Proving Temple's hypothesis for ¹Σg⁺, ³Σu⁺, ¹Σu⁺ and ³Πu in Li₂⁴⁺ at R = 0.3 bohr

Two electrons move in the continuum around fixed nuclei: Li(1) and Li(2) are a distance R apart, where R = 0.3. In atomic units Ĥ = h₁ + h₂ + 1/r₁₂, with h = −∇²/2 − 3/r_Li(1) − 3/r_Li(2). Energies omit the nuclear repulsion, 9/0.3 = 30. The point group is D∞h, of whose rotations about the z axis only multiples of 45° are used to sort the states. In each of the sectors ¹Σg⁺ (totally symmetric), ³Σu⁺ (transforming like z), ¹Σu⁺ and ³Πu (transforming like x), the levels are E₀ ≤ E₁ ≤ …, with each multiplet counted once. How much repulsion must a bound on E₁ keep for Temple's inequality to bound E₀?

Bounds are rounded outwards (lower ones and ρ down, upper ones up). Gaps and widths come from the printed numbers, and the gaps are rounded up.

For a normalized ψ of K symmetrized correlated Gaussians, λ = ⟨Ĥ⟩ is an upper bound and r = (Ĥ − λ)ψ is the residual. If λ < ρ ≤ E₁, then (Ĥ − E₀)(Ĥ − ρ) ≥ 0, which gives Temple's E₀ ≥ λ − ‖r‖²/(ρ − λ). Even with half its kinetic energy, h is certified to stay above −22. So with T the electrons' kinetic energy and any s > 0, Ĥ + c ≥ (T + s)/2 for c = 44 + s/2. Dividing the product by Ĥ + c discounts the residual's short wavelengths, and gives the weighted bound E₀ ≥ λ − μ(ρ + c)/(ρ − λ) for a certified μ ≥ 2⟨r|(T + s)⁻¹|r⟩. Both norms are rounded up far enough to cover the rounding of λ.

The states of h below −0.94 are counted by the eigenvalues above 1 of its Birman–Schwinger kernel. Expanding that in 1300 Sturmians, with a bound on the rest, shows that eigenvalue number 31 is at most 0.896, so there are only 30: 6×σg + 4×σu + 4×πu + 2×πg + 2×δg + δu + φu. Gaussian orbitals |i⟩ approximate those, and 2×σu + 2×πu + 3×σg + δg + πg more, marked °, allow for correlation. Bounds on their residuals prove h ≥ Σ eᵢ|i⟩⟨i| − 0.94(1 − P), where P projects on all 43. These are the main ones used below, with their radius about the centre of charge and their e:

orbital | √⟨r²⟩ | e
1σg | 0.377 | −13.513
1σu | 0.820 | −4.981
1πu | 0.958 | −4.305
2σg | 1.25 | −3.877
2σu | 2.1 | −2.130
3σg | 1.8 | −2.022
2πu | 2.3 | −1.943
4σg | 2.6 | −1.809
3σu | 3.9 | −1.178
3πu | 3.2 | −1.128
4σu | 3.2 | −1.128
4πu | 4.2 | −1.101
6σg | 4.6 | −1.043
5σu° | 2.2 | −0.316
5πu° | 2.5 | −0.294
7σg° | 2.5 | −0.165
3δg° | 1.4 | 0.345
8σg° | 1.3 | 0.493
6πu° | 0.67 | 7.001
9σg° | 0.64 | 8.812
6σu° | 0.55 | 8.947

Without repulsion a configuration has its bare energy, the sum of its e. A state with an electron outside P is only known to lie above −13.513 − 0.94 = −14.453, a ceiling on every bound from these orbitals. Bazley's projection restores part of the repulsion: by Cauchy–Schwarz, 1/r₁₂ is at least the operator that is (Q r₁₂ Q)⁻¹ on a set Q of configurations and 0 elsewhere, so that replacement lowers every level. A bound is set either by an eigenvalue of the matrix inside Q or by something left outside. Q starts from the lowest two configurations. Each later step adds the lowest one outside if that holds the bound down, and otherwise the one that gains most at that step. The first few give a certificate: with their bare energies D on a diagonal and a rounded matrix M ≥ Q r₁₂ Q, completing squares in D + M⁻¹ − x leaves as many negative ones as there are eigenvalues below x. That is done with the exact M⁻¹ and shown rounded, without terms under 0.0005, and rounding M and x can leave it a little below the table's row for the same configurations. The conclusions use each table's last row, and not these short certificates. Each table also shows how far below λ the two bounds on E₀ fall with that ρ, rounded up.

¹Σg⁺ has 9·10/2 (σg⊗σg) + 6·7/2 (σu⊗σu) + 6·7/2 (πu⊗πu) + 3·4/2 (πg⊗πg) + 3·4/2 (δg⊗δg) + 1·2/2 (δu⊗δu) + 1·2/2 (φu⊗φu) = 101 configurations. With K = 128 (21 s), λ = −24.37644174, ‖r‖² = 0.873, s = 10, c = 49 and μ = 1.03×10⁻⁶.

added to Q | its bare energy | ρ set by | ρ | ρ − λ | Temple gap | weighted gap
nothing |  | 1σg 2σg | −17.390 | 6.98644174 | 0.125 | 0.00000467
(1σg)² | −13.513 − 13.513 = −27.026 | 1σg 2σg | −17.390 | 6.98644174 | 0.125 | 0.00000467
1σg 2σg | −13.513 − 3.877 = −17.390 | Q's matrix | −16.526 | 7.85044174 | 0.112 | 0.00000427
1σg 4σg | −13.513 − 1.809 = −15.322 | Q's matrix | −16.496 | 7.88044174 | 0.111 | 0.00000425
1σg 7σg° | −13.513 − 0.165 = −13.678 | Q's matrix | −16.470 | 7.90644174 | 0.111 | 0.00000424
1σg 9σg° | −13.513 + 8.812 = −4.701 | Q's matrix | −16.439 | 7.93744174 | 0.110 | 0.00000423
1σg 6σg | −13.513 − 1.043 = −14.556 | Q's matrix | −16.406 | 7.97044174 | 0.110 | 0.00000422
all 101 |  | Q's matrix | −16.345 | 8.03144174 | 0.109 | 0.00000419

Dropping the repulsion already gives ρ > λ. For the first three, with x = −16.497:

rows of M | rows of M⁻¹, to four decimals | diagonal of D + M⁻¹ − x
0.482  −0.134  −0.056 | 2.1579  0.2641  0.0841 | −8.3711
−0.134  1.204  −0.343 | 0.2641  0.8965  0.1282 | 0.0035
−0.056  −0.343  2.513 | 0.0841  0.1282  0.4173 | 1.5923

The quadratic form is about −8.371(v₁ − 0.032v₂ − 0.010v₃)² + 1.593(v₃ + 0.082v₂)² + 0.0011v₂². Outside Q nothing is below 1σg 3σg at −15.535, so E₁ ≥ −16.497, against the table's −16.496.

³Σu⁺ has 9·6 (σg⊗σu) + 6·3 (πu⊗πg) + 3·1 (δg⊗δu) = 75 configurations. With K = 256 (69 s), λ = −17.1895928, ‖r‖² = 0.594, s = 10, c = 49 and μ = 2.03×10⁻⁶.

added to Q | its bare energy | ρ set by | ρ | ρ − λ | Temple gap | weighted gap
nothing |  | 1σg 2σu | −15.643 | 1.5465928 | 0.385 | 0.0000438
1σg 1σu | −13.513 − 4.981 = −18.494 | 1σg 2σu | −15.643 | 1.5465928 | 0.385 | 0.0000438
1σg 2σu | −13.513 − 2.130 = −15.643 | Q's matrix | −15.117 | 2.0725928 | 0.287 | 0.0000332
1σg 3σu | −13.513 − 1.178 = −14.691 | Q's matrix | −15.100 | 2.0895928 | 0.285 | 0.0000330
1σg 5σu° | −13.513 − 0.316 = −13.829 | Q's matrix | −15.071 | 2.1185928 | 0.281 | 0.0000326
1σg 6σu° | −13.513 + 8.947 = −4.566 | Q's matrix | −15.065 | 2.1245928 | 0.280 | 0.0000325
1σu 8σg° | −4.981 + 0.493 = −4.488 | Q's matrix | −15.064 | 2.1255928 | 0.280 | 0.0000325
all 75 |  | Q's matrix | −15.049 | 2.1405928 | 0.278 | 0.0000322

Dropping the repulsion already gives ρ > λ. For the first three, with x = −15.1:

rows of M | rows of M⁻¹, to four decimals | diagonal of D + M⁻¹ − x
0.882  −0.231  −0.092 | 1.1792  0.1522  0.0534 | −2.2148
−0.231  1.992  −0.577 | 0.1522  0.5455  0.0894 | 0.0025
−0.092  −0.577  3.679 | 0.0534  0.0894  0.2872 | 0.6962

The quadratic form is about −2.215(v₁ − 0.069v₂ − 0.024v₃)² + 0.697(v₃ + 0.133v₂)² + 0.0006v₂². Outside Q nothing is below 1σg 4σu at −14.641, so E₁ ≥ −15.1.

¹Σu⁺ has 9·6 (σg⊗σu) + 6·3 (πu⊗πg) + 3·1 (δg⊗δu) = 75 configurations. With K = 256 (70 s), λ = −16.8584296, ‖r‖² = 0.724, s = 10, c = 49 and μ = 2.71×10⁻⁶.

added to Q | its bare energy | ρ set by | ρ | ρ − λ | Temple gap | weighted gap
nothing |  | 1σg 2σu | −15.643 | 1.2154296 | 0.596 | 0.0000744
1σg 1σu | −13.513 − 4.981 = −18.494 | 1σg 2σu | −15.643 | 1.2154296 | 0.596 | 0.0000744
1σg 2σu | −13.513 − 2.130 = −15.643 | Q's matrix | −15.093 | 1.7654296 | 0.411 | 0.0000521
1σg 5σu° | −13.513 − 0.316 = −13.829 | Q's matrix | −15.067 | 1.7914296 | 0.405 | 0.0000514
1σg 3σu | −13.513 − 1.178 = −14.691 | Q's matrix | −15.030 | 1.8284296 | 0.396 | 0.0000504
1σg 6σu° | −13.513 + 8.947 = −4.566 | Q's matrix | −15.010 | 1.8484296 | 0.392 | 0.0000499
1σu 8σg° | −4.981 + 0.493 = −4.488 | Q's matrix | −15.008 | 1.8504296 | 0.392 | 0.0000498
all 75 |  | Q's matrix | −14.991 | 1.8674296 | 0.388 | 0.0000494

Dropping the repulsion already gives ρ > λ. For the first three, with x = −15.068:

rows of M | rows of M⁻¹, to four decimals | diagonal of D + M⁻¹ − x
0.760  −0.272  −0.162 | 1.4363  0.2302  0.1790 | −1.9897
−0.272  1.978  −0.361 | 0.2302  0.5621  0.1362 | −0.0129
−0.162  −0.361  1.764 | 0.1790  0.1362  0.6112 | 1.8502

The quadratic form is about −1.990(v₁ − 0.116v₂ − 0.090v₃)² + 1.866(v₃ + 0.084v₂)² + 0.0005v₂². Outside Q nothing is below 1σg 3σu at −14.691, so E₁ ≥ −15.068, against the table's −15.067.

³Πu has 9·6 (σg⊗πu) + 6·3 (σu⊗πg) + 6·3 (πu⊗δg) + 3·1 (πg⊗δu) + 3·1 (δg⊗φu) = 96 configurations. With K = 128 (26 s), λ = −16.656498, ‖r‖² = 0.848, s = 10, c = 49 and μ = 1.12×10⁻⁵. This ψ also reaches ³Φu, which Bazley's bound puts above −14.453.

added to Q | its bare energy | ρ set by | ρ | ρ − λ | Temple gap | weighted gap
nothing |  | 1σg 2πu | −15.456 | 1.200498 | 0.707 | 0.000313
1σg 1πu | −13.513 − 4.305 = −17.818 | 1σg 2πu | −15.456 | 1.200498 | 0.707 | 0.000313
1σg 2πu | −13.513 − 1.943 = −15.456 | Q's matrix | −14.973 | 1.683498 | 0.504 | 0.000227
1σg 4πu | −13.513 − 1.101 = −14.614 | Q's matrix | −14.956 | 1.700498 | 0.499 | 0.000225
1σg 5πu° | −13.513 − 0.294 = −13.807 | Q's matrix | −14.930 | 1.726498 | 0.492 | 0.000222
1σg 6πu° | −13.513 + 7.001 = −6.512 | Q's matrix | −14.924 | 1.732498 | 0.490 | 0.000221
1πu 3δg° | −4.305 + 0.345 = −3.960 | Q's matrix | −14.923 | 1.733498 | 0.490 | 0.000221
all 96 |  | Q's matrix | −14.910 | 1.746498 | 0.486 | 0.000219

Dropping the repulsion already gives ρ > λ. For the first three, with x = −14.957:

rows of M | rows of M⁻¹, to four decimals | diagonal of D + M⁻¹ − x
0.984  −0.275  −0.110 | 1.0639  0.1492  0.0536 | −1.7971
−0.275  2.188  −0.631 | 0.1492  0.5001  0.0842 | 0.0011
−0.110  −0.631  3.942 | 0.0536  0.0842  0.2687 | 0.6117

The quadratic form is about −1.797(v₁ − 0.083v₂ − 0.030v₃)² + 0.613(v₃ + 0.145v₂)² + 0.0006v₂². Outside Q nothing is below 1σg 3πu at −14.641, so E₁ ≥ −14.957, against the table's −14.956.

Below, E₀ is enclosed by λ and the smallest gap. Separate Ritz calculations bound E₁ from above. The width of E₀'s enclosure is given relative to the ionization energy (the ion's ground energy, from a separate trial function, less this level's upper bound: −13.512 + 24.376 = 10.864 for ¹Σg⁺, −13.512 + 17.189 = 3.677 for ³Σu⁺, −13.512 + 16.858 = 3.346 for ¹Σu⁺, −13.512 + 16.656 = 3.144 for ³Πu).

sector | leading configurations of E₀ → E₁ (uncertified) | E₀ | width | E₁ | E₁ − E₀
¹Σg⁺ | (1σg)² (99%) → 1σg 2σg (95%) | [−24.37644593, −24.37644174] | 0.000039% | [−16.345, −16.315] | [8.031, 8.062]
³Σu⁺ | 1σg 1σu (98%) → 1σg 2σu (93%) | [−17.1896250, −17.1895928] | 0.00088% | [−15.049, −15.036] | [2.140, 2.154]
¹Σu⁺ | 1σg 1σu (94%) → 1σg 2σu (86%) | [−16.8584790, −16.8584296] | 0.0015% | [−14.991, −14.959] | [1.867, 1.900]
³Πu | 1σg 1πu (98%) → 1σg 2πu (92%) | [−16.656717, −16.656498] | 0.0070% | [−14.91, −14.899] | [1.746, 1.758]

The second Ritz value of ψ's Gaussians, −16.223 in ¹Σg⁺, −15.027 in ³Σu⁺, −14.947 in ¹Σu⁺ and −14.878 in ³Πu, is above E₁ and would be a false ρ. The lowest triplet is ³Σu⁺, as the same methods give ³Πu ≥ −16.656717, ³Σg⁺ ≥ −16.481, ³Πg ≥ −14.921 and at least −14.904 in every other sector.